Raising a lower bound with batches of operators: 7 electrons in 6 orbitals of Mn(CN)(CO)₄⁺

Mn(CN)(CO)₄⁺, trigonal bipyramidal at the metal. We keep 7 electrons in 6 localized ROHF/6-31G orbitals of the doublet, and freeze the other 86. Filled in the mean field: 1 = sp(C8), 2 = d(Mn), 3 = d′(Mn). Half filled: 4 = d′′(Mn). Empty: 5 = d′′′(Mn), 6 = sd(Mn).

Let a_p and b_p remove an up and a down electron from orbital p, and E_pq = a_p†a_q + b_p†b_q. Then H = Σ h_pq E_pq + ½ Σ (pq|rs) (E_pq E_rs − δ_qr E_ps) is defined by these rounded integrals, with h_pq = h_qp and (pq|rs) = (qp|rs) = (rs|pq). Any others are set to zero. That can drop small repulsion integrals, apart from their mean field, which we add to h. With that and the rounding, this H is only a model of the active space. Energies are in millihartree.
h11 = −3344, h22 = −4282, h33 = −4282, h44 = −4300, h55 = −4370, h66 = −3498, h12 = −31, h13 = 32, h14 = −120, h15 = 242, h16 = −150, h23 = 14, h24 = −19, h25 = −14, h26 = 8, h34 = −18, h35 = −7, h46 = −15, h56 = 25
(11|11) = 660, (11|22) = 346, (11|33) = 351, (11|44) = 350, (11|55) = 361, (11|66) = 338, (22|22) = 764, (22|33) = 700, (22|44) = 718, (22|55) = 753, (22|66) = 599, (33|33) = 761, (33|44) = 724, (33|55) = 737, (33|66) = 602, (44|44) = 790, (44|55) = 758, (44|66) = 602, (55|55) = 837, (55|66) = 614, (66|66) = 542
(12|12) = 6, (13|13) = 7, (14|14) = 7, (15|15) = 16, (16|16) = 27, (23|23) = 32, (24|24) = 29, (25|25) = 22, (26|26) = 18, (34|34) = 24, (35|35) = 30, (36|36) = 15, (45|45) = 27, (46|46) = 22, (56|56) = 27
(11|12) = 13, (11|13) = −13, (11|14) = −8, (11|15) = 30, (11|16) = −69, (11|23) = −7, (11|24) = 10, (11|25) = 7, (11|34) = 9, (11|46) = 6, (11|56) = −21, (22|12) = −5, (22|14) = 23, (22|15) = −56, (22|16) = 44, (22|35) = −6, (22|46) = −10, (33|14) = 28, (33|15) = −52, (33|16) = 44, (33|46) = 12, (44|14) = 26, (44|15) = −55, (44|16) = 45, (44|26) = −8, (44|35) = 16, (55|14) = 27, (55|15) = −63, (55|16) = 45, (55|24) = 13, (66|14) = 18, (66|15) = −37, (66|16) = 30, (66|24) = −8
(14|16) = 6, (14|46) = 5, (15|16) = −17, (23|45) = −7, (23|56) = 11, (25|34) = 6, (25|45) = −7, (26|35) = −5, (26|46) = 5, (34|36) = −5, (34|45) = −7, (34|56) = −6, (36|45) = 5

E₀ is the lowest energy of this finite-basis H for 7 electrons with total spin 1/2. ⟨H⟩ is linear in the moments γ_pq = ⟨E_pq⟩ and Γ(pq|rs) = ⟨E_pq E_rs⟩ − δ_qr γ_ps, the spin-free one- and two-electron reduced density matrices (RDMs). As H is real, we can take the state to be real, with γ_pq = γ_qp and Γ(pq|rs) = Γ(rs|pq) = Γ(qp|sr). Minimizing ⟨H⟩ over all values of the moments that meet a chosen set of necessary conditions is a semidefinite program, and gives a lower bound (the variational 2-RDM method, or bootstrap).

Our operators are the excitations E_pq, the triplet excitations M_pq = √6 b_p†a_q, the singlet pairs S_pq = b_q a_p + b_p a_q, the triplet pairs T_pq = √6 a_q a_p, the hole pairs S† and T†, and c_p = √2 a_p and c†. The square roots only clear fractions. Averaging a state over all directions of its spin leaves γ and Γ unchanged, so we always do so, for trial states too. Then γ and Γ determine the averages of our operators' products.

The N-representability conditions that we impose are:
- Sum rules, two for the number of electrons and one for the total spin: Σ γ_pp = 7, Σ_r Γ(pq|rr) = 6γ_pq and Σ Γ(pq|qp) = −12.
- Box bounds: 0 ≤ γ_pp ≤ 2, 0 ≤ Γ(pp|qq) ≤ 4, and any other γ is within ±1 and Γ within ±2.
- ⟨A†A⟩ ≥ 0 for each single operator A above.
- The square O†O has ⟨O†O⟩ ≥ 0 for every real combination O of the operators in a chosen basis, so that their moment matrix ⟨A†B⟩ is positive semidefinite. It has a block for each type of operator, and the constant 1 counts as type E. Complete blocks give the P (S, T), Q (S†, T†) and G (E, M) conditions.

This H is small enough to diagonalize, so we do that first. To make a trial state, we take the main kets of the exact lowest state, and optimize and round their amplitudes. This trial state, which we don't normalize, gives an upper bound. In its kets, pq creates the singlet pair a_p†b_q† + a_q†b_p†, pp creates a_p†b_p†, and a lone p creates a_p†.
ψ = 100|11 22 33 4⟩ − 12|11 22 55 4⟩ + 9|11 22 34 5⟩ − 9|11 33 55 4⟩ + 6|11 33 44 2⟩ − 4|11 35 44 2⟩ + 3|11 22 35 4⟩ − 2|11 22 66 4⟩ − 2|11 23 44 5⟩ − 2|11 33 55 2⟩ − 2|11 33 66 4⟩ − |11 22 36 5⟩ − |11 25 36 4⟩ − |11 44 55 2⟩ − |14 22 33 6⟩ − |22 33 55 4⟩ + |22 33 56 4⟩ − |22 33 66 4⟩
Its energy is U ≈ −16917.915, and its correlation energy, counted from its first ket, is 8.9. The orbitals hold 2.00, 1.98, 1.96, 1.01, 0.06 and 0.00 electrons, each rounded separately. By the gap we mean U minus the lower bound, and by a gain or loss a rise or fall of the lower bound. We also solve with complete blocks beforehand, and use that bound and E₀ to judge our progress and decide when to stop.

We start from 61 operators, and add 15 by a quick search that, after each solve, takes the candidate with the highest estimated gain per operator. That gives this basis:
Complete blocks: c, c†
Block E: all but E12, E13, E21, E32, E34, E36, E41, E45, E51, E52, E54, E62, E63, E64 and E65
Block M: M11, M16, M22, M24, M26, M33, M35, M42, M44, M46, M53, M55, M61, M66
Block S: S11, S16, S22, S24, S33, S35, S44, S55, S66
Block S†: S11†, S12†, S16†, S22†, S24†, S33†, S35†, S44†, S46†, S55†, S66†
Block T: T16, T24, T35, T46
Block T†: T15†, T16†, T24†, T35†
The bound is then −16949.8.

For a large molecule, one solve for each operator is too slow, so here we add batches of up to 7. A candidate is an operator or small group that would give its block a negative eigenvalue at the minimizer, and its square is that of the lowest eigenvector. In each round we shortlist up to 80 candidates, by cheap estimates that use ψ. Choices are made before rounding, and ties or very near ties are broken arbitrarily. Gains, losses and computed bounds follow from the rounded gaps, so a very small gain or loss shows as zero. Moments, matrix entries, weights and other diagnostics are each rounded from unrounded values, so they can disagree in the last digits, or show as zero when small. Numbers are computed in floating point unless they are called proved. Proved bounds are rounded outwards, and the windows between them come from the printed numbers, as do percentages. By the minimizer we mean the optimal moments, taken near their analytic centre if they aren't unique.

If a square averages to −v at the minimizer, forcing it up to zero should raise the bound by about kv²/2, where k is its stiffness. A new operator often gains more than that, since it allows other squares too. One extra solve gives the stiffness of every square: 1/k = gᵀ(∇²Φ)⁻¹g, where g is the gradient of that average with respect to the independent moments, and Φ = −μ Σ log det is the interior-point solver's barrier, summed over the blocks and scalar inequalities, at the central path's point with μ = gap/200.

Candidates can overlap, if they push the minimizer the same way. With C_ij = g_iᵀ(∇²Φ)⁻¹g_j, the overlap of two is C_ij/√(C_ii C_jj), and a batch's joint estimate is the maximum of w·v − wᵀCw/2 over weights w ≥ 0. We fill batches in several ways: by violation per operator, by estimate per operator, by whatever adds most to the joint estimate per operator, and by estimate within each of the two most promising blocks, if that gives a full batch that is new. To offset the factors √6, we divide the violations in blocks M, T and T† by 3 before comparing them. We then solve again for each batch and keep the best. The gains of single candidates and pairs are shown only for comparison, and the pairs are mostly those with the lowest and highest overlaps.

The dual solution is a certificate: it writes ⟨H⟩ as the bound plus nonnegative terms, such as weighted squares. A term's slack is its value in ψ, so the slacks add up to the gap and show where the bound, or ψ, falls short. In a tight certificate, an operator's square can therefore have a large weight only if the operator nearly annihilates ψ. A certificate's split into squares isn't unique, so squares that we quote in different places can come from different splits.

Round 1. The gap is 31.9.
Slack in each block or other part of the certificate, leaving out any that rounds to zero: single operators 0.2, E 12.9, M 8.5, S 2.0, S† 6.9, T 0.3, T† 0.6, c† 0.5.
Terms with most slack, taking at most one from each block: the square of M35 + 0.82 M44 − 0.82 M16 − 0.72 M26 + … with weight 3.4 has 6; the square of S24† − 0.95 S11† − 0.77 S22† − 0.66 S44† + … with weight 8.0 has 5.
The off-diagonal moments that lower the minimizer's energy most, relative to ψ, are γ16 = 0.09 (0.01 in ψ; coefficient −300 in ⟨H⟩, counting every term with this moment), Γ(45|54) = −0.52 (−0.02 in ψ; coefficient 27 in ⟨H⟩), Γ(11|16) = 0.10 (0.01 in ψ; coefficient −138 in ⟨H⟩) and Γ(15|22) = 0.11 (0.00 in ψ; coefficient −112 in ⟨H⟩).
The candidates in any of the batches:
add | lowest eigenvector of the enlarged matrix | eigenvalue −v | eigenvector's square in ψ | k | kv²/2 | gain
E13 | 0.7 E13 − 0.6 E16 − 0.3 E14 + 0.2 E55 + … | −0.59 | 0.010 | 0.40 | 0.1 | 0.6
E32 | 0.7 E32 + 0.5 E16 + 0.3 E23 − 0.2 E33 + … | −0.67 | 0.14 | 1.8 | 0.4 | 2.0
E34 | 0.7 E34 − 0.4 E33 + 0.3 E43 + 0.2 E44 + … | −0.52 | 0.41 | 0.54 | 0.1 | 0.9
E45 | 0.7 E45 − 0.4 E25 − 0.4 E43 − 0.3 E23 + … | −0.79 | 0.12 | 1.0 | 0.3 | 8.1
E51 | 0.8 E16 − 0.3 E23 − 0.2 E51 + 0.2 E31 + … | −0.083 | 0.10 | 51 | 0.2 | 3.8
E52 | 0.7 E16 − 0.4 E25 − 0.4 E52 − 0.2 E55 + … | −0.24 | 0.34 | 1.9 | 0.1 | 0.3
E65 | 0.5 E35 + 0.4 E65 − 0.4 E16 + 0.3 E15 + … | −0.11 | 0.033 | 6.5 | <0.1 | 0.9
M23 | 0.7 M33 + 0.6 M23 + 0.3 M11 − 0.2 M22 + … | −1.3 | 0.19 | 0.091 | 0.1 | 0.1
M31 | 0.7 M26 − 0.6 M31 − 0.3 M33 + 0.2 M46 + … | −0.67 | 0.11 | 0.21 | <0.1 | 0.1
M34 | 0.7 M33 + 0.6 M34 + 0.2 M24 + 0.2 M11 + … | −1.3 | 0.14 | 0.094 | 0.1 | 0.0
M43 | 0.7 M33 + 0.5 M43 + 0.2 M24 − 0.2 M44 + … | −1.5 | 1.0 | 0.083 | 0.1 | 0.0
M51 | 0.7 M16 + 0.6 M26 + 0.3 M51 + 0.2 M22 + … | −0.35 | 0.48 | 0.39 | <0.1 | 3.2
M62 | 0.7 M26 + 0.4 M24 + 0.3 M22 − 0.1 M62 + … | −0.084 | 0.21 | 54 | 0.2 | 0.3
M64 | 0.7 M35 + 0.5 M24 + 0.2 M33 − 0.1 M64 + … | −0.034 | 0.16 | 110 | 0.1 | 0.2
S23† | 0.7 S23† − 0.4 S44† + 0.4 S35† − 0.3 S33† + … | −0.75 | 0.039 | 0.36 | 0.1 | 0.0
S34† | 0.7 S34† − 0.5 S33† + 0.4 S44† + 0.2 S46† + … | −1.0 | 0.10 | 0.20 | 0.1 | 0.1
Some pairs of them:
one | other | overlap | gain from both
E34 | E65 | −0.02 | 1.8
M31 | S23† | −0.13 | 0.3
M34 | M43 | 0.87 | 0.0
M43 | S34† | 0.79 | 0.2
The batches:
filled by | candidates | sum of estimates | joint estimate | gain
most violated | S34†; E45; S23†; E32; E13; E34; M43 | 1.2 | 0.8 | 14.5
highest estimates | E32; E45; M62; E51; M43; S23†; S34† | 1.4 | 1.1 | 14.6
best joint estimate | E32; E45; M62; E51; E13; S34†; E65 | 1.3 | 1.1 | 14.8
block E only | E32; E45; E51; E34; E13; E52; E65 | 1.2 | 0.9 | 17.7
block M only | M62; M43; M34; M23; M64; M31; M51 | 0.6 | 0.4 | 4.1
We keep E13, E32, E34, E45, E51, E52 and E65. The new certificate has E51 in the square of E16 + 0.37 E55 − 0.09 E51 − 1.79 + …, with weight 124, and its cross terms with E51 supply −23 of the coefficient −34 of Γ(15|16) in ⟨H⟩.

Round 2. The gap is 14.17.
Terms with most slack: the square of E16 + 0.79 E55 + 0.75 E22 − 3.64 + … with weight 103 has 2.2; the square of M46 + 0.63 M16 + 0.29 M33 + 0.2 M66 + … with weight 12 has 1.4.
Off the diagonal, the energy is lowered most by γ15 = −0.015 (0.000 in ψ; coefficient 484 in ⟨H⟩), γ14 = 0.024 (0.000 in ψ; coefficient −240 in ⟨H⟩) and γ16 = 0.025 (0.009 in ψ; coefficient −300 in ⟨H⟩).
The candidates in any of the batches:
add | eigenvector | −v | in ψ | k | kv²/2 | gain
E21 | 0.4 E11 − 0.4 E22 − 0.4 E24 + 0.4 E21 + … | −0.026 | 0.026 | 0.34 | <0.01 | 0.70
E36 | 0.8 E36 + 0.4 E45 − 0.3 E43 − 0.2 E34 + … | −0.092 | 0.046 | 0.18 | <0.01 | 1.05
E41 | 0.9 E46 − 0.2 E22 + 0.1 E16 + 0.1 E41 + … | −0.015 | 0.021 | 72 | 0.01 | 0.46
E54 | 0.8 E34 − 0.3 E54 + 0.3 E25 − 0.2 E45 + … | −0.12 | 0.052 | 25 | 0.18 | 1.66
E62 | 0.6 E26 − 0.6 E35 − 0.3 E44 + 0.1 E62 + … | −0.028 | 0.042 | 870 | 0.34 | 0.74
E63 | 0.7 E45 − 0.5 E34 − 0.2 E43 + 0.2 E63 + … | −0.047 | 0.086 | 5.8 | 0.01 | 0.15
E64 | 0.8 E14 + 0.3 E26 − 0.2 E35 + 0.2 E64 + … | −0.024 | 0.027 | 54 | 0.02 | 0.59
M12 | 0.8 M12 + 0.6 M22 + 0.1 M11 + 0.1 M26 + … | −0.14 | 0.008 | 0.52 | 0.01 | 0.62
M21 | 0.8 M11 + 0.3 M21 − 0.2 M46 + 0.2 M55 + … | −0.045 | 0.019 | 3.3 | <0.01 | 0.58
M41 | 0.7 M46 + 0.4 M33 − 0.4 M11 − 0.08 M41 + … | −0.018 | 0.093 | 190 | 0.03 | 0.25
M51 | M16 − 0.1 M44 − 0.1 M24 + 0.09 M51 + … | −0.042 | 0.065 | 19 | 0.02 | 0.50
M56 | 0.7 M56 − 0.4 M55 + 0.3 M46 + 0.2 M24 + … | −0.13 | 0.032 | 0.45 | <0.01 | 0.30
M62 | 0.8 M26 − 0.4 M35 + 0.4 M46 − 0.09 M62 + … | −0.039 | 0.045 | 140 | 0.11 | 0.36
M64 | 0.8 M35 + 0.3 M22 + 0.3 M66 − 0.1 M64 + … | −0.047 | 0.080 | 110 | 0.12 | 0.36
M65 | 0.5 M55 + 0.5 M11 − 0.5 M24 − 0.2 M65 + … | −0.017 | 0.038 | 0.76 | <0.01 | 0.03
S36 | 0.7 S66 + 0.7 S36 + 0.2 S16 + 0.1 S24 + … | −0.064 | 0.023 | 0.012 | <0.01 | 0.00
S45 | 0.8 S55 − 0.5 S45 + 0.2 S44 − 0.2 S24 + … | −0.091 | 0.040 | 1.6 | 0.01 | 0.02
S46 | 0.9 S46 − 0.3 S55 − 0.3 S66 − 0.2 S44 + … | −0.038 | 0.028 | 75 | 0.05 | 0.41
S23† | 0.7 S23† + 0.4 S24† + 0.4 S22† − 0.3 S12† + … | −0.069 | 0.0058 | 0.13 | <0.01 | 0.03
S25† | 0.7 S25† + 0.5 S24† − 0.4 S35† + 0.1 S12† + … | −0.079 | 0.0086 | 0.54 | <0.01 | 0.03
S34† | 0.7 S34† − 0.5 S11† + 0.4 S33† + 0.2 S35† + … | −0.075 | 0.037 | 1.0 | <0.01 | 0.08
S56† | S11† − 0.2 S56† + 0.09 S16† + 0.05 S46† + … | −0.052 | 0.046 | 31 | 0.04 | 2.02
T14 | T46 − 0.2 T35 + 0.09 T16 + 0.05 T14 + … | −0.0077 | 0.014 | 2100 | 0.06 | 0.11
Some pairs of them:
one | other | overlap | gain from both
E41 | E54 | −0.78 | 2.17
E41 | M51 | 0.83 | 1.17
E64 | M12 | 0.00 | 1.15
M56 | M65 | 0.85 | 0.33
The batches:
filled by | candidates | sum of estimates | joint estimate | gain
most violated | E54; E36; S45; S25†; S34†; S23†; S36 | 0.19 | 0.19 | 4.16
highest estimates | E62; E54; M64; M62; T14; S46; S56† | 0.90 | 0.84 | 5.06
best joint estimate | E62; E54; E41; S56†; M41; T14; M65 | 0.66 | 1.4 | 5.04
block E only | E62; E54; E64; E41; E63; E36; E21 | 0.56 | 0.93 | 5.64
block M only | M64; M62; M41; M51; M12; M56; M21 | 0.29 | 0.29 | 2.72
We keep E21, E36, E41, E54, E62, E63 and E64.

Round 3. The gap is 8.53.
Slack by part: single operators 0.2, E 6.2, M 0.6, S 0.5, S† 0.9, T† 0.1.
Terms with most slack: the square of E16 + 0.78 E55 + 0.74 E22 − 3.45 + … with weight 111 has 1.6; the square of S11† + 0.87 S22† + 0.84 S33† + 0.46 S44† + … with weight 12 has 0.6.
Off the diagonal, the energy is lowered most by γ15 = −0.015 (0.000 in ψ; coefficient 484 in ⟨H⟩), Γ(15|16) = 0.12 (0.02 in ψ; coefficient −34 in ⟨H⟩), γ16 = 0.021 (0.009 in ψ; coefficient −300 in ⟨H⟩) and Γ(45|54) = −0.14 (−0.02 in ψ; coefficient 27 in ⟨H⟩).
The candidates in any of the batches:
add | eigenvector | −v | in ψ | k | kv²/2 | gain
E12 | 0.7 E12 + 0.5 E15 + 0.4 E13 + 0.2 E23 + … | −0.10 | 0.005 | 6.2 | 0.03 | 0.13
M12 | 0.8 M12 + 0.6 M22 + 0.1 M33 + 0.1 M11 + … | −0.088 | 0.0063 | 25 | 0.10 | 0.40
M14 | 0.7 M14 + 0.4 M22 − 0.4 M33 + 0.2 M11 + … | −0.052 | 0.010 | 31 | 0.04 | 0.21
M15 | 0.8 M15 − 0.4 M35 − 0.2 M16 + 0.2 M55 + … | −0.091 | 0.020 | 34 | 0.14 | 1.56
M21 | 0.6 M11 + 0.4 M22 + 0.3 M21 + 0.3 M24 + … | −0.029 | 0.018 | 120 | 0.05 | 0.41
M36 | 0.7 M36 + 0.5 M46 + 0.3 M35 − 0.2 M26 + … | −0.079 | 0.0060 | 18 | 0.06 | 0.21
M51 | M16 − 0.1 M24 − 0.07 M22 + 0.07 M51 + … | −0.025 | 0.027 | 880 | 0.28 | 0.67
M56 | 0.8 M56 − 0.4 M55 + 0.4 M24 + 0.2 M46 + … | −0.10 | 0.016 | 5.3 | 0.03 | 0.29
S46 | 0.7 S46 − 0.4 S35 − 0.4 S55 − 0.3 S44 + … | −0.047 | 0.010 | 77 | 0.09 | 0.18
S56 | 0.7 S56 + 0.6 S55 − 0.2 S66 − 0.1 S24 + … | −0.057 | 0.017 | 14 | 0.02 | 0.08
S13† | 0.7 S13† + 0.4 S12† + 0.4 S22† + 0.3 S44† + … | −0.079 | 0.0037 | 9.4 | 0.03 | 0.08
S15† | 0.7 S15† + 0.6 S12† − 0.3 S22† + 0.2 S35† + … | −0.085 | 0.0032 | 1.8 | 0.01 | 0.26
S23† | 0.7 S23† + 0.5 S33† + 0.3 S24† − 0.3 S44† + … | −0.089 | 0.0075 | 4.9 | 0.02 | 0.02
S25† | 0.7 S25† − 0.5 S35† + 0.4 S24† − 0.2 S22† + … | −0.061 | 0.0085 | 8.1 | 0.02 | 0.06
S26† | 0.6 S35† + 0.4 S26† − 0.3 S24† + 0.3 S16† + … | −0.017 | 0.012 | 270 | 0.04 | 0.11
S34† | 0.6 S34† − 0.5 S24† + 0.4 S35† + 0.4 S22† + … | −0.058 | 0.014 | 7.5 | 0.01 | 0.03
S56† | S11† − 0.1 S56† − 0.1 S33† + 0.05 S16† + … | −0.033 | 0.027 | 1100 | 0.60 | 1.58
T26 | 0.7 T26 − 0.6 T46 − 0.2 T16 + 0.1 T35 + … | −0.014 | 0.0053 | 380 | 0.04 | 0.09
T25† | 0.7 T25† + 0.7 T15† − 0.3 T35† + 0.1 T16† + … | −0.083 | 0.010 | 22 | 0.08 | 0.23
T26† | T16† + 0.2 T26† − 0.1 T15† − 0.05 T24† + … | −0.014 | 0.0050 | 1400 | 0.14 | 0.37
Some pairs of them:
one | other | overlap | gain from both
E12 | S15† | 0.74 | 0.41
M51 | S15† | −0.10 | 0.94
M56 | S56 | 0.85 | 0.33
M56 | S26† | 0.01 | 0.39
The batches:
filled by | candidates | sum of estimates | joint estimate | gain
most violated | E12; S23†; S15†; S13†; S25†; S34†; S56 | 0.14 | 0.08 | 1.01
highest estimates | S56†; M51; M15; T26†; M12; S46; T25† | 1.43 | 0.95 | 2.97
best joint estimate | S56†; T26†; S46; M15; M12; T25†; T26 | 1.19 | 1.0 | 2.92
block S† only | S56†; S26†; S13†; S23†; S25†; S34†; S15† | 0.73 | 0.61 | 2.65
block M only | M51; M15; M12; M36; M21; M14; M56 | 0.70 | 0.57 | 2.67
We keep M12, M15, M51, S46, S56†, T25† and T26†.

Round 4. The gap is 5.56.
Terms with most slack: the square of E24 − 0.83 E46 + 0.73 E22 − 0.55 E33 + … with weight 9.3 has 1.1; the square of S11† + 0.59 S22† + 0.47 S33† − 0.32 S24† + … with weight 29 has 0.5.
The candidates in any of the batches:
add | eigenvector | −v | in ψ | k | kv²/2 | gain
E12 | 0.7 E12 + 0.5 E34 + 0.3 E13 − 0.2 E36 + … | −0.070 | 0.0053 | 2.4 | 0.01 | 0.04
M13 | 0.7 M13 − 0.5 M24 − 0.3 M33 + 0.2 M55 + … | −0.13 | 0.012 | 1.1 | 0.01 | 0.10
M14 | 0.8 M14 − 0.4 M15 − 0.2 M33 − 0.2 M35 + … | −0.035 | 0.0054 | 99 | 0.06 | 0.29
M21 | 0.7 M11 − 0.4 M46 + 0.4 M12 + 0.1 M21 + … | −0.0036 | 0.0077 | 1300 | 0.01 | 0.04
M34 | 0.6 M12 − 0.5 M34 + 0.3 M15 − 0.3 M46 + … | −0.043 | 0.017 | 4.8 | <0.01 | 0.02
M36 | 0.7 M36 + 0.6 M46 − 0.2 M24 + 0.2 M66 + … | −0.053 | 0.0045 | 6.8 | 0.01 | 0.06
M56 | 0.8 M56 + 0.4 M46 − 0.3 M55 − 0.2 M66 + … | −0.037 | 0.0089 | 10 | 0.01 | 0.08
M62 | 0.8 M26 + 0.4 M24 + 0.3 M46 − 0.05 M62 + … | −0.012 | 0.019 | 370 | 0.03 | 0.12
S26 | 0.7 S26 + 0.5 S55 + 0.3 S44 − 0.3 S46 + … | −0.017 | 0.0090 | 340 | 0.05 | 0.13
S36 | 0.7 S36 − 0.6 S46 − 0.3 S66 + 0.2 S35 + … | −0.023 | 0.0054 | 44 | 0.01 | 0.02
S56 | 0.6 S56 + 0.5 S55 + 0.4 S44 − 0.3 S46 + … | −0.028 | 0.0057 | 13 | 0.01 | 0.01
S13† | 0.7 S13† + 0.5 S12† − 0.3 S24† + 0.3 S35† + … | −0.041 | 0.0039 | 18 | 0.02 | 0.13
S23† | 0.7 S23† − 0.4 S33† − 0.4 S35† − 0.3 S12† + … | −0.046 | 0.0059 | 3.8 | <0.01 | 0.01
S26† | 0.7 S35† − 0.4 S24† + 0.4 S33† + 0.3 S26† + … | −0.0089 | 0.010 | 420 | 0.02 | 0.09
S34† | 0.7 S33† + 0.5 S34† − 0.4 S11† + 0.3 S24† + … | −0.024 | 0.018 | 6.4 | <0.01 | 0.05
T26 | 0.9 T26 − 0.3 T46 − 0.2 T16 + 0.07 T35 + … | −0.0034 | 0.0054 | 1000 | 0.01 | 0.03
T12†, T13† | 0.7 T13† − 0.6 T12† − 0.3 T24† − 0.2 T25† + … | −0.043 | 0.0025 | 14 | 0.01 | 0.05
T14† | 0.9 T14† + 0.3 T35† + 0.3 T15† − 0.2 T25† + … | −0.012 | 0.0041 | 160 | 0.01 | 0.10
T23†, T34† | 0.6 T34† − 0.5 T25† + 0.5 T23† − 0.09 T16† + … | −0.079 | 0.013 | 42 | 0.13 | 0.57
T36† | T16† − 0.3 T15† − 0.1 T36† + 0.07 T26† + … | −0.0025 | 0.0028 | 5700 | 0.02 | 0.08
T56† | 0.8 T16† + 0.5 T15† − 0.2 T35† − 0.01 T56† + … | −0.00046 | 0.0044 | 8600 | <0.01 | 0.01
Some pairs of them:
one | other | overlap | gain from both
E12 | M13 | 0.95 | 0.15
S56 | S34† | −0.25 | 0.06
S13† | T12†, T13† | 0.92 | 0.18
S23† | T36† | 0.14 | 0.09
The batches:
filled by | candidates | sum of estimates | joint estimate | gain
most violated | E12; S23†; M13; S13†; S56; S34†; S36 | 0.06 | 0.04 | 0.49
highest estimates | T23†, T34†; M14; S26; M62; T36†; S26† | 0.31 | 0.27 | 1.23
best joint estimate | T23†, T34†; M14; S26; M62; T26; T36† | 0.30 | 0.29 | 1.20
block T† only | T23†, T34†; T36†; T14†; T12†, T13†; T56† | 0.17 | 0.16 | 0.97
block M only | M14; M62; M36; M13; M21; M56; M34 | 0.13 | 0.11 | 0.71
We keep M14, M62, S26, S26†, T23†, T34† and T36†.

Round 5. The gap is 4.33.
The candidates in any of the batches:
add | eigenvector | −v | in ψ | k | kv²/2 | gain
E12 | 0.7 E12 + 0.4 E25 + 0.3 E34 + 0.3 E13 + … | −0.032 | 0.0061 | 3.1 | <0.01 | 0.06
M43 | 0.5 M16 − 0.4 M14 + 0.4 M12 + 0.012 M43 + … | −0.00039 | 0.0065 | 3300 | <0.01 | 0.00
S25, S45 | 0.6 S55 − 0.6 S45 − 0.5 S25 + 0.2 S26 + … | −0.034 | 0.027 | 4.4 | <0.01 | 0.01
S13† | 0.7 S13† − 0.4 S22† − 0.3 S24† − 0.2 S33† + … | −0.031 | 0.0020 | 17 | 0.01 | 0.12
S14† | 0.7 S14† − 0.6 S33† + 0.3 S44† + 0.2 S24† + … | −0.0061 | 0.0086 | 120 | <0.01 | 0.01
S15† | 0.7 S15† + 0.6 S22† − 0.2 S24† + 0.2 S12† + … | −0.026 | 0.0030 | 0.23 | <0.01 | 0.08
S23† | 0.7 S23† + 0.4 S35† − 0.4 S22† − 0.3 S33† + … | −0.033 | 0.0025 | 17 | 0.01 | 0.01
S23†, S34†, S45† | 0.8 S23† − 0.6 S34† + 0.2 S45† − 0.1 S22† + … | −0.081 | 0.011 | 45 | 0.15 | 0.50
S25† | 0.7 S25† + 0.5 S44† + 0.4 S35† + 0.2 S33† + … | −0.026 | 0.0065 | 17 | 0.01 | 0.01
S36† | 0.7 S33† − 0.5 S44† − 0.3 S36† − 0.3 S35† + … | −0.011 | 0.011 | 45 | <0.01 | 0.01
T26 | 0.9 T26 − 0.4 T46 − 0.1 T16 + 0.07 T35 + … | −0.0035 | 0.0051 | 1000 | 0.01 | 0.03
T12† | 0.7 T12† − 0.7 T15† + 0.2 T24† − 0.1 T34† + … | −0.017 | 0.0024 | 170 | 0.02 | 0.06
T13† | 0.8 T13† + 0.3 T23† + 0.3 T34† − 0.2 T25† + … | −0.010 | 0.0036 | 180 | 0.01 | 0.06
T45† | 0.7 T34† + 0.5 T23† − 0.3 T25† − 0.06 T45† + … | −0.0078 | 0.021 | 680 | 0.02 | 0.07
Some pairs of them:
one | other | overlap | gain from both
E12 | S13† | 0.59 | 0.18
E12 | S15† | 0.87 | 0.10
M43 | S23†, S34†, S45† | −0.29 | 0.51
S13† | S25† | −0.03 | 0.13
The batches:
filled by | candidates | sum of estimates | joint estimate | gain
most violated | S23†; E12; S13†; S25†; S15†; S25, S45 | 0.03 | 0.02 | 0.27
highest estimates | S23†, S34†, S45†; T12†; T45†; T13†; S13† | 0.21 | 0.20 | 0.67
best joint estimate | S23†, S34†, S45†; T12†; T13†; M43; T26 | 0.19 | 0.22 | 0.59
block S† only | S23†, S34†, S45†; S13†; S25†; S36†; S14† | 0.17 | 0.16 | 0.69
We keep S13†, S14†, S23†, S25†, S34†, S36† and S45†. To see why S34† and S45† go together, note that S34†|11 22 34 5⟩ = 2 S45†|11 22 33 4⟩ and S34†|11 22 35 4⟩ = −S45†|11 22 33 4⟩. In ψ, |11 22 34 5⟩, |11 22 35 4⟩ and |11 22 33 4⟩ have amplitudes 9, 3 and 100, so they cancel in S34† − 0.15 S45†. Its square averages to 0.011 in ψ, against 0.036 for S34† alone. The new certificate has S45† in the square of S23† − 0.64 S34† − 0.19 S25† + 0.14 S45† + …, with weight 12, and its cross terms with S45† supply −2.2 of the coefficient −14 of Γ(34|45) in ⟨H⟩.

Round 6. The gap is 3.64.
Terms with most slack: the square of E36 − 0.98 E25 + 0.97 E45 − 2.72 + … with weight 9.5 has 0.45; the square of S11† + 0.68 S22† + 0.51 S33† − 0.41 S24† + … with weight 26 has 0.25.
The candidates in any of the batches:
add | eigenvector | −v | in ψ | k | kv²/2 | gain
E12 | 0.7 E12 − 0.6 E25 − 0.2 E34 + 0.2 E13 + … | −0.023 | 0.0036 | 8.1 | <0.01 | 0.05
M13 | 0.6 M13 + 0.4 M12 − 0.4 M35 − 0.3 M14 + … | −0.0061 | 0.0035 | 330 | 0.01 | 0.03
M25 | 0.9 M12 + 0.4 M25 − 0.1 M16 + 0.08 M22 + … | −0.033 | 0.012 | 1.2 | <0.01 | 0.02
M36 | 0.5 M36 − 0.5 M26 − 0.4 M16 + 0.4 M46 + … | −0.0077 | 0.0024 | 78 | <0.01 | 0.03
M41 | 0.8 M46 + 0.4 M16 + 0.3 M26 − 0.02 M41 + … | −0.0012 | 0.0065 | 9000 | 0.01 | 0.03
M56 | 0.8 M56 − 0.5 M55 + 0.3 M24 − 0.1 M22 + … | −0.025 | 0.013 | 7.7 | <0.01 | 0.06
S13 | 0.8 S55 + 0.4 S66 + 0.3 S44 + 0.019 S13 + … | −0.00066 | 0.010 | 3800 | <0.01 | 0.01
S14 | 0.7 S46 + 0.5 S55 − 0.4 S66 + 0.04 S14 + … | −0.0017 | 0.012 | 1800 | <0.01 | 0.01
S15 | 0.7 S55 + 0.5 S66 − 0.2 S26 − 0.1 S15 + … | −0.0013 | 0.010 | 1100 | <0.01 | 0.00
S25, S36, S45 | 0.8 S36 + 0.5 S25 + 0.3 S45 − 0.2 S55 + … | −0.012 | 0.010 | 260 | 0.02 | 0.12
S36 | 0.7 S26 + 0.5 S36 − 0.4 S46 − 0.3 S66 + … | −0.0038 | 0.0029 | 160 | <0.01 | 0.00
S56 | 0.8 S55 + 0.6 S56 + 0.1 S26 + 0.1 S33 + … | −0.010 | 0.0093 | 40 | <0.01 | 0.00
S15† | 0.7 S15† − 0.7 S22† + 0.1 S24† − 0.08 S44† + … | −0.048 | 0.0028 | 1.6 | <0.01 | 0.05
T12†, T13† | 0.7 T13† − 0.6 T12† − 0.2 T25† + 0.2 T34† + … | −0.012 | 0.0013 | 450 | 0.03 | 0.06
Some pairs of them:
one | other | overlap | gain from both
E12 | S15† | 1.00 | 0.09
M25 | S15† | 1.00 | 0.07
M56 | S36 | −0.14 | 0.06
M56 | S56 | 0.87 | 0.06
The batches:
filled by | candidates | sum of estimates | joint estimate | gain
most violated | S15†; E12; M25; S56; M56; S36; M36 | 0.00 | 0.01 | 0.21
highest estimates | T12†, T13†; M41; M13; S25, S36, S45 | 0.07 | 0.06 | 0.22
best joint estimate | T12†, T13†; S25, S36, S45; M41; M56 | 0.06 | 0.06 | 0.26
block S only | S25, S36, S45; S14; S56; S15; S13 | 0.02 | 0.02 | 0.17
We keep M41, M56, S25, S36, S45, T12† and T13†.

Round 7. The gap is 3.38.
The candidates in any of the batches:
add | eigenvector | −v | in ψ | k | kv²/2 | gain
E12 | 0.7 E12 − 0.6 E25 − 0.2 E34 − 0.08 E52 + … | −0.017 | 0.0040 | 9.0 | <0.01 | 0.02
M21 | 0.6 M12 − 0.4 M15 + 0.4 M11 + 0.08 M21 + … | −0.00070 | 0.0025 | 7100 | <0.01 | 0.02
M25 | 0.9 M12 + 0.4 M25 + 0.1 M22 − 0.08 M16 + … | −0.018 | 0.0088 | 1.9 | <0.01 | 0.01
M31 | 0.6 M56 − 0.5 M11 − 0.3 M14 + 0.06 M31 + … | −0.00067 | 0.0041 | 5900 | <0.01 | 0.02
M32 | 0.9 M56 − 0.3 M32 + 0.2 M12 − 0.06 M15 + … | −0.011 | 0.010 | 910 | 0.06 | 0.13
M36 | 0.6 M36 + 0.5 M56 − 0.5 M16 − 0.2 M14 + … | −0.0048 | 0.0031 | 700 | 0.01 | 0.03
M54 | 0.8 M14 + 0.5 M15 − 0.2 M46 − 0.015 M54 + … | −0.00060 | 0.0018 | 6100 | <0.01 | 0.01
M64 | 0.5 M66 + 0.5 M14 + 0.4 M26 − 0.02 M64 + … | −0.0011 | 0.0059 | 6700 | <0.01 | 0.02
M65 | M56 + 0.2 M15 + 0.1 M65 + 0.06 M11 + … | −0.0061 | 0.0030 | 2000 | 0.04 | 0.08
S12 | 0.8 S55 − 0.4 S36 + 0.3 S44 − 0.008 S12 + … | −0.00013 | 0.0090 | 4200 | <0.01 | 0.01
S13 | 0.7 S66 + 0.6 S55 + 0.3 S44 + 0.018 S13 + … | −0.00060 | 0.0065 | 8500 | <0.01 | 0.01
S14 | 0.7 S46 − 0.4 S66 + 0.4 S55 + 0.04 S14 + … | −0.0011 | 0.0082 | 2700 | <0.01 | 0.02
S15 | 0.8 S55 + 0.4 S36 + 0.3 S66 − 0.1 S15 + … | −0.00090 | 0.010 | 1900 | <0.01 | 0.01
S23 | 0.8 S36 + 0.4 S25 + 0.3 S45 + 0.01 S23 + … | −0.00018 | 0.0077 | 4400 | <0.01 | 0.01
S34 | 0.7 S36 + 0.5 S45 + 0.5 S25 − 0.08 S34 + … | −0.0033 | 0.011 | 1100 | 0.01 | 0.04
S34, S56 | 0.5 S45 − 0.5 S56 + 0.4 S25 + 0.4 S36 + … | −0.010 | 0.011 | 140 | 0.01 | 0.08
S56 | 0.6 S36 − 0.5 S56 + 0.4 S25 + 0.3 S45 + … | −0.0039 | 0.0087 | 130 | <0.01 | 0.03
S15† | 0.7 S15† − 0.7 S22† + 0.1 S24† − 0.1 S44† + … | −0.036 | 0.0030 | 2.0 | <0.01 | 0.05
T26 | 0.9 T26 − 0.5 T46 − 0.1 T16 + 0.08 T35 + … | −0.0032 | 0.0048 | 800 | <0.01 | 0.02
T14† | 0.7 T14† − 0.4 T34† + 0.4 T25† − 0.2 T23† + … | −0.0046 | 0.0077 | 350 | <0.01 | 0.01
Some pairs of them:
one | other | overlap | gain from both
E12 | S15† | 1.00 | 0.06
M25 | S15† | 1.00 | 0.07
M32 | S34, S56 | 0.00 | 0.20
M65 | S13 | −0.25 | 0.09
The batches:
filled by | candidates | sum of estimates | joint estimate | gain
most violated | S15†; E12; M25; S34, S56; M32; M65 | 0.11 | 0.09 | 0.36
highest estimates | M32; M65; M36; S34; T26; M64; T14† | 0.12 | 0.10 | 0.30
best joint estimate | M32; M65; S34; S13; M36; M64; T14† | 0.12 | 0.11 | 0.31
block M only | M32; M65; M36; M64; M21; M31; M54 | 0.11 | 0.09 | 0.29
block S only | S34; S14; S13; S56; S15; S23; S12 | 0.01 | 0.01 | 0.12
We keep E12, M25, M32, M65, S34, S56 and S15†. Since E12 puts an electron into the nearly full sp(C8), it nearly annihilates ψ, and its square averages to only 0.0010 there. The new certificate has E12 in the square of E15 − 0.73 E44 − 0.56 E12 + 0.89 + …, with weight 5.5, and its cross terms with E12 supply −6.2 of the coefficient −28 of γ25 in ⟨H⟩.

Round 8. The gap is 3.02.
The candidates in any of the batches:
add | eigenvector | −v | in ψ | k | kv²/2 | gain
M13 | 0.6 M13 + 0.6 M56 − 0.3 M14 + 0.3 M12 + … | −0.0017 | 0.0044 | 3000 | <0.01 | 0.01
M23 | 0.8 M56 − 0.4 M23 − 0.4 M32 + 0.1 M65 + … | −0.013 | 0.010 | 470 | 0.04 | 0.13
M34, M36, M45, M52 | 0.8 M36 − 0.5 M25 + 0.3 M45 − 0.3 M34 + … | −0.031 | 0.017 | 200 | 0.10 | 0.23
M36, M45, M52 | 0.8 M36 − 0.5 M25 + 0.4 M45 − 0.2 M16 + … | −0.023 | 0.013 | 200 | 0.05 | 0.16
M64 | 0.8 M26 + 0.3 M66 − 0.3 M16 − 0.024 M64 + … | −0.0015 | 0.0062 | 1900 | <0.01 | 0.01
S13 | 0.7 S66 + 0.6 S55 + 0.3 S44 + 0.019 S13 + … | −0.00072 | 0.0063 | 8600 | <0.01 | 0.01
S14 | 0.7 S46 − 0.5 S66 − 0.3 S35 + 0.03 S14 + … | −0.0010 | 0.0066 | 4100 | <0.01 | 0.01
T14† | 0.8 T14† − 0.4 T34† + 0.3 T25† + 0.3 T35† + … | −0.0054 | 0.0085 | 540 | 0.01 | 0.02
Some pairs of them:
one | other | overlap | gain from both
M13 | S13 | −0.10 | 0.03
M34, M36, M45, M52 | S13 | −0.06 | 0.24
M34, M36, M45, M52 | S14 | 0.12 | 0.24
M36, M45, M52 | S14 | 0.16 | 0.17
The batches:
filled by | candidates | sum of estimates | joint estimate | gain
most violated | M23; M36, M45, M52; T14†; S14; S13 | 0.10 | 0.10 | 0.30
highest estimates | M23; M34, M36, M45, M52; T14†; M13 | 0.15 | 0.15 | 0.36
best joint estimate | M23; M34, M36, M45, M52; T14†; S13 | 0.15 | 0.15 | 0.37
block M only | M23; M34, M36, M45, M52; M13; M64 | 0.14 | 0.14 | 0.37
We keep M13, M23, M34, M36, M45, M52 and M64. Note that M25|11 33 55 4⟩ = −M52|11 22 33 4⟩. These kets have amplitudes −9 and 100 in ψ, so they cancel in M25 − 0.09 M52. Its square averages to 0.0030 in ψ, against 0.049 for M25 alone.

With 56 operators added, the bound is −16920.567 and the gap is 2.652. We stop here, because little is left to gain in this way.

To judge what completing one block would gain, we can add up kv²/2 over the negative eigenvectors that it would have at the last minimizer:
block | lowest eigenvalue | Σ kv²/2 | gain
M | −0.013 | 0.074 | 0.147
S | −0.00068 | 0.003 | 0.020
T | −0.0011 | 0.001 | 0.003
T† | −0.0083 | 0.015 | 0.057
Completing every block, which gives all of P, Q and G, would leave a gap of 2.434. Adding the T1 and T2 conditions as well, ⟨O†O + OO†⟩ ≥ 0 for every cubic O, would leave 0.776.

The sum-of-squares certificate for the conditions that we chose, rounded to rational numbers and verified in exact arithmetic, proves E₀ ≥ −16920.568. These are some of its main squares:
weight | operator | slack
172 | S11† + 0.1 S15† + 0.04 S12† + … | 0.07
34 | S66 + 0.37 S55 − 0.22 S46 + 0.13 S44 + … | 0.15
23 | E26 − 0.8 E35 + 0.4 E46 + 0.32 E24 + … | 0.20
15 | E36 − 0.8 E25 − 0.72 E34 − 1.38 + … | 0.25
14 | S22† + 0.84 S33† + 0.47 S44† − 0.38 S24† + … | 0.15
13 | M46 + 0.66 M26 + 0.43 M35 + 0.26 M12 + … | 0.14
Since S11† puts an electron into the nearly full sp(C8), it nearly annihilates ψ, and its square averages to only 0.0015 there.

With the trial state, we have proved −16920.568 ≤ E₀ ≤ −16917.915, a window of 2.653, or 30% of ψ's correlation energy. Our earlier diagonalization gave E₀ ≈ −16918.302, so the lower bound is off by 2.266 and the upper by 0.387.